Bounds on the spin states of a ligand-bridged ring of four spin-1/2 ions

The cluster has eight orbitals and 12 electrons, with model parameters in eV:
- ions A, B, C and D: orbital d₁ at ε = 1; U = 4
- ligands L, M, P and Q: orbital p at ε = 0; no interaction
Each atom has Σ εᵢnᵢ + U Σ nᵢ↑nᵢ↓. The hopping −t Σσ (c†ᵢσ cⱼσ + h.c.) has t = 0.8 for A(d₁)–L(p), B(d₁)–L(p), B(d₁)–M(p), C(d₁)–M(p), C(d₁)–P(p), D(d₁)–P(p), D(d₁)–Q(p) and A(d₁)–Q(p); t = −0.3 for L(p)–M(p), M(p)–P(p), P(p)–Q(p) and Q(p)–L(p).

E(S) is this finite model's lowest energy with total spin S, measured from 4 eV, the rounded minimum without hopping. Which spin is lowest, and how much of the Hilbert space does a proof need?

Bounds are rounded outwards (lower ones down, upper ones up, after a tiny safety margin that can shift even round values). Unless stated otherwise, differences and percentages come from the printed numbers.

Write n(s) for an atom with n electrons and spin s. The atomic multiplets used below are
- A, B, C and D: 0(0) at 0; 1(1/2) at 1; 2(0) at 6
- L, M, P and Q: 0 for any filling

Sort the states of spin S into classes by the multiplet on each atom, merging classes that differ by a symmetry of the bond pattern. If a state's parts have lengths xₖ, then ⟨H⟩ ≥ Σ fₖxₖ² − 2Σ τₖₗxₖxₗ, where fₖ is class k's atomic energy and τₖₗ, for l < k, is the norm of the hopping between two classes. So this comparison matrix's lowest eigenvalue bounds E(S) from below. The matrix has 43 classes for S = 0, 37 classes for S = 1 and 13 classes for S = 2, of which the table lists the main ones. Hopping within a class lowers f by the amount shown.

class | A L B M C P D Q | f | τ to earlier rows, S = 0 | τ to earlier rows, S = 1 | τ to earlier rows, S = 2 | x² at the bound, S = 0 | true weight
1 | 1(1/2) 2(0) 1(1/2) 2(0) 1(1/2) 2(0) 1(1/2) 2(0) | 0 | – | – | – | 0.753 | 0.779
2 | 2(0) 2(0) 1(1/2) 2(0) 0(0) 2(0) 1(1/2) 2(0) | 4 | – | – | no such state | 0.001 | <10⁻⁵
3 | 2(0) 2(0) 1(1/2) 2(0) 1(1/2) 2(0) 0(0) 2(0) | 4 | – | – | no such state | 0.017 | 0.011
4 | 2(0) 2(0) 1(1/2) 2(0) 1(1/2) 1(1/2) 1(1/2) 2(0) | 5 | 1.60 to 2, 1.13 to 3, 0.300 within | 1.60 to 2, 1.13 to 3, 0.300 within | 0.300 within | 0.007 | 0.003
5 | 2(0) 2(0) 1(1/2) 2(0) 1(1/2) 2(0) 1(1/2) 1(1/2) | 5 | 2.26 to 1, 1.13 to 3, 0.300 to 4, 0.300 within | 2.26 to 1, 1.13 to 3, 0.300 to 4, 0.300 within | 2.26 to 1, 0.300 to 4, 0.300 within | 0.194 | 0.186
6 | 2(0) 2(0) 1(1/2) 1(1/2) 2(0) 2(0) 0(0) 2(0) | 9 | 0.800 to 3, 0.300 within | 0.800 to 3, 0.300 within | no such state | 0.0007 | 0.0003
7 | 2(0) 2(0) 1(1/2) 2(0) 0(0) 2(0) 2(0) 1(1/2) | 9 | 1.13 to 2, 0.800 to 3 | 1.13 to 2, 0.800 to 3 | no such state | 0.0008 | 0.0003
8 | 2(0) 2(0) 1(1/2) 2(0) 2(0) 2(0) 0(0) 1(1/2) | 9 | 0.800 to 3, 0.300 to 6, 0.300 within | 0.800 to 3, 0.300 to 6, 0.300 within | no such state | 0.0004 | 0.0003
9 | 2(0) 2(0) 2(0) 2(0) 0(0) 2(0) 1(1/2) 1(1/2) | 9 | 0.800 to 3, 0.300 to 7 | 0.800 to 3, 0.300 to 7 | no such state | 0.0006 | 0.0004
10 | 2(0) 2(0) 1(1/2) 1(1/2) 2(0) 2(0) 1(1/2) 1(1/2) | 10 | 1.13 to 5, 1.60 to 6 | 1.13 to 5, 1.13 to 6 | 1.13 to 5 | 0.004 | 0.003
11 | 2(0) 2(0) 1(1/2) 2(0) 1(1/2) 1(1/2) 2(0) 1(1/2) | 10 | 0.800 to 4, 1.60 to 5, 1.13 to 7 | 0.800 to 4, 1.60 to 5, 1.13 to 7 | 0.800 to 4, 1.60 to 5 | 0.007 | 0.006
12 | 2(0) 2(0) 1(1/2) 2(0) 1(1/2) 2(0) 2(0) 0(0) | 10 | 1.60 to 5, 0.600 to 11 | 1.60 to 5, 0.600 to 11 | no such state | 0.005 | 0.004
13 | 2(0) 2(0) 1(1/2) 2(0) 2(0) 1(1/2) 1(1/2) 1(1/2) | 10 | 1.13 to 5, 1.39 to 8, 0.600 to 10 | 1.13 to 5, 1.39 to 8, 0.600 to 10 | 1.13 to 5, 0.600 to 10 | 0.003 | 0.003
14 | 2(0) 2(0) 2(0) 1(1/2) 1(1/2) 2(0) 1(1/2) 1(1/2) | 10 | 1.13 to 5, 1.60 to 9, 0.424 to 11 | 1.13 to 5, 1.13 to 9, 0.424 to 11 | 1.13 to 5, 0.424 to 11 | 0.003 | 0.003
the rest | … | … | … | … | … | 0.003 | 0.001

With their entries unrounded, the whole matrices' lowest eigenvalues are at least −1.149, −1.144 and −1.015. Next, keep all states below a cut in f. Alone they give an upper bound. Keeping their coupling to the rest, whose own block is replaced by floors from its comparison matrix, gives a lower bound. For S = 0 the cuts keep 2, 46, 100 and 316 of 336 states. The last row is a verified diagonalization, and the others took 1.2 s in all.

method | E(0) | E(1) | E(2)
classes by charge alone | ≥ −1.149 | ≥ −1.144 | ≥ −1.015
classes by multiplet | ≥ −1.149 | ≥ −1.144 | ≥ −1.015
cut at 1 eV | [−1.149, 0.001] | [−1.144, 0.001] | [−1.015, 0.001]
cut at 6 eV | [−1.149, −0.947] | [−1.141, −0.936] | [−1.015, −0.914]
cut at 10 eV | [−1.149, −0.949] | [−1.111, −0.938] | [−1.015, −0.914]
cut at 16 eV | [−1.105, −1.104] | [−1.075, −1.074] | [−1.009, −1.008]
all states | [−1.1050, −1.1049] | [−1.0748, −1.0747] | [−1.0085, −1.0084]

For S = 0 the multiplet bound misses the last row's upper end by 0.0441 eV, or 4.0% of |E(0)|, which measures the gain from hopping. Making the true state's couplings between classes all negative accounts for 0.3% of the unrounded slack; that part is interference around loops of classes. The ground state is a singlet, and the triplet is 30.1 to 30.3 meV higher. Given its upper bound, the rows down to the cut at 16 eV already exclude the other spins shown.

With every hopping scaled, the bound by multiplet and a numerical eigenvector give these brackets.

factor | E(0) | E(1) | E(2) | width/|E(0)|
0.25 | [−0.06516, −0.06503] | [−0.06516, −0.06491] | [−0.06468, −0.06466] | 0.20%
0.5 | [−0.2671, −0.2649] | [−0.2671, −0.2629] | [−0.25905, −0.25884] | 0.83%
1.5 | [−2.847, −2.564] | [−2.785, −2.461] | [−2.182, −2.149] | 11%
2 | [−5.359, −4.554] | [−5.147, −4.398] | [−3.660, −3.565] | 18%